Ground-state bootstrap of three planar rotors with chiral coupling

The angles φⱼ have period 2π, and nⱼ = −i ∂/∂φⱼ has no cut-off. H = n₁² + 0.5n₂² + n₃² + V, with
  V = 4 sin(φ₁ − φ₂) + 4 sin(φ₂ − φ₃) + 2 cos 3φ₃.
Bound the ground energy E₀ on both sides.

Bounds are rounded outwards (lower ones down, upper ones up). Gaps and growth factors come from the printed numbers.

The ground state is invariant under (φ₁, φ₂, φ₃) → (−φ₁, −φ₂ + π, −φ₃). For an angle θ, write i[H, θ] = 2κm with [θ, m] = i, and V′ = i[m, V]. The stationarity of m sin tθ is the recursion 2κt⟨m cos tθ m⟩ = ⟨V′ sin tθ⟩ − ½κt³⟨cos tθ⟩. For instance, at t = 1:
  θ = φ₁ − φ₂: κ = 1.5, m = (2n₁ − n₂)/3, V′ = (12 cos(φ₁ − φ₂) − 4 cos(φ₂ − φ₃))/3
    ⟨m cos θ m⟩ = (−8⟨sin(φ₁ − φ₃)⟩ − 9⟨cos(φ₁ − φ₂)⟩ + 24⟨sin(2φ₁ − 2φ₂)⟩ − 8⟨sin(φ₁ − 2φ₂ + φ₃)⟩)/36
  θ = φ₂ − φ₃: κ = 1.5, m = (n₂ − 2n₃)/3, V′ = (−4 cos(φ₁ − φ₂) + 12 cos(φ₂ − φ₃) + 12 sin 3φ₃)/3
    ⟨m cos θ m⟩ = (−8⟨sin(φ₁ − φ₃)⟩ − 9⟨cos(φ₂ − φ₃)⟩ − 24⟨cos(φ₂ + 2φ₃)⟩ + 8⟨sin(φ₁ − 2φ₂ + φ₃)⟩ + 24⟨sin(2φ₂ − 2φ₃)⟩ + 24⟨cos(φ₂ − 4φ₃)⟩)/36
  θ = 3φ₃: κ = 9, m = (1/3)n₃, V′ = (−4 cos(φ₂ − φ₃) − 6 sin 3φ₃)/3
    ⟨m cos θ m⟩ = (−6 − 4⟨sin(φ₂ + 2φ₃)⟩ − 27⟨cos 3φ₃⟩ + 4⟨sin(φ₂ − 4φ₃)⟩ + 6⟨cos 6φ₃⟩)/108

For a real periodic F, H is the local energy ε = (H exp F)/exp F plus a positive form in the operators ∂ⱼ − ∂ⱼF. Take
  F = −sin(φ₁ − φ₂) − 0.7 sin(φ₂ − φ₃) − 0.2 cos 3φ₃
  ∂₁F = −cos(φ₁ − φ₂)
  ∂₂F = cos(φ₁ − φ₂) − 0.7 cos(φ₂ − φ₃)
  ∂₃F = 0.7 cos(φ₂ − φ₃) + 0.6 sin 3φ₃
  ε = −1.2975 + 0.35 cos(φ₁ − φ₃) + 2.5 sin(φ₁ − φ₂) + 2.95 sin(φ₂ − φ₃) − 0.42 sin(φ₂ + 2φ₃) + 0.2 cos 3φ₃ − 0.75 cos(2φ₁ − 2φ₂) + 0.35 cos(φ₁ − 2φ₂ + φ₃) − 0.3675 cos(2φ₂ − 2φ₃) + 0.42 sin(φ₂ − 4φ₃) + 0.18 cos 6φ₃
A sum of squares proves ε ≥ −6.4, so E₀ ≥ −6.4. With more harmonics,
  F = −1.25 sin(φ₁ − φ₂) − 0.96 sin(φ₂ − φ₃) + 0.09 sin(φ₂ + 2φ₃) − 0.17 cos 3φ₃ + 0.08 cos(2φ₁ − 2φ₂) − 0.02 sin(φ₂ − 4φ₃)
  ε = −2.03385 + 0.6 cos(φ₁ − φ₃) + 1.825 sin(φ₁ − φ₂) + 2.611 sin(φ₂ − φ₃) − 0.05625 cos(φ₁ + 2φ₃) − 0.1296 cos(2φ₂ + φ₃) − 0.0846 sin(φ₂ + 2φ₃) + 0.254 cos 3φ₃ + 0.0768 sin(2φ₁ − φ₂ − φ₃) − 0.691875 cos(2φ₁ − 2φ₂) + 0.6 cos(φ₁ − 2φ₂ + φ₃) − 0.7047 cos(2φ₂ − 2φ₃) − 0.0072 sin(2φ₁ − φ₂ + 2φ₃) + 0.0125 cos(φ₁ − 4φ₃) − 0.05625 cos(φ₁ − 2φ₂ − 2φ₃) + 0.1596 sin(φ₂ − 4φ₃) − 0.3 sin(3φ₁ − 3φ₂) + 0.0768 sin(2φ₁ − 3φ₂ + φ₃) − 0.018225 cos(2φ₂ + 4φ₃) − 0.0918 sin(φ₂ + 5φ₃) + 0.11655 cos 6φ₃ + 0.0016 sin(2φ₁ − φ₂ − 4φ₃) − 0.0072 sin(2φ₁ − 3φ₂ − 2φ₃) + 0.0125 cos(φ₁ − 2φ₂ + 4φ₃) − 0.0864 cos(2φ₂ − 5φ₃) + 0.0192 cos(4φ₁ − 4φ₂) + 0.0408 sin(φ₂ − 7φ₃) + 0.0016 sin(2φ₁ − 3φ₂ + 4φ₃) − 0.0033 cos(2φ₂ − 8φ₃)
Now ε ≥ −5.83, so E₀ ≥ −5.83.

At level L, an operator O combines products of up to L of V's exponentials, and of up to L − 1 with one nⱼ. Every state has ⟨O†O⟩ ≥ 0, and the ground state is stationary and has ⟨O†[H, O]⟩ ≥ 0 too. The least and greatest ⟨H⟩ that they allow bound E₀, by exactly checked semidefinite duals. The gap is from the lower bound to the best trial energy, relative to the zero-point energy, E₀ − min V ≈ 4.93.

L | operators | lower, from ⟨O†O⟩ alone | lower | upper | gap | seconds
1 | 10 | −5.74 | −5.49 | none | 0.085 | 0.1
2 | 46 | −5.130 | −5.089 | 0.52 | 0.0039 | 2

Trial states give E₀ ≤ −4.60 (a product state) and E₀ ≤ −5.070 (all |nⱼ| ≤ 9). With constraints left out at level 2:

restriction | lower | distance from the best trial energy grows by
no exponential multiplies an nⱼ | −5.18 | ×5.8
only multiples of one term's angle | −5.106 | ×1.9
⟨O†[H, O]⟩ ≥ 0 only at level 1, stationarity kept | −5.113 | ×2.3
no product of two exponentials | −5.136 | ×3.5
no new operator uses φ₂ − φ₃ | −5.22 | ×7.9

The constraints bound other means too. The last two columns are uncertified.

mean of | certified at level 2, with ⟨H⟩ ≤ the trial energy | an optimum of ⟨O†O⟩ ≥ 0 at level 1 | product state
sin(φ₁ − φ₂) | [−0.790, −0.774] | −0.79 | −0.74
sin(φ₂ − φ₃) | [−0.807, −0.786] | −0.81 | −0.80
cos 3φ₃ | [−0.327, −0.245] | −0.43 | −0.37
n₁² | [0.515, 0.564] | 0.45 | 0.60
n₁n₂ | [−0.439, −0.393] | −0.29 | 0 within 10⁻⁴
n₃² | [0.75, 0.92] | 0.64 | 1.04

The harmonic approximation min V + ½Σω, with min V ≈ −10 and ω ≈ 1.40, 3.63, 6.70, gives −4.135, which is provably too high.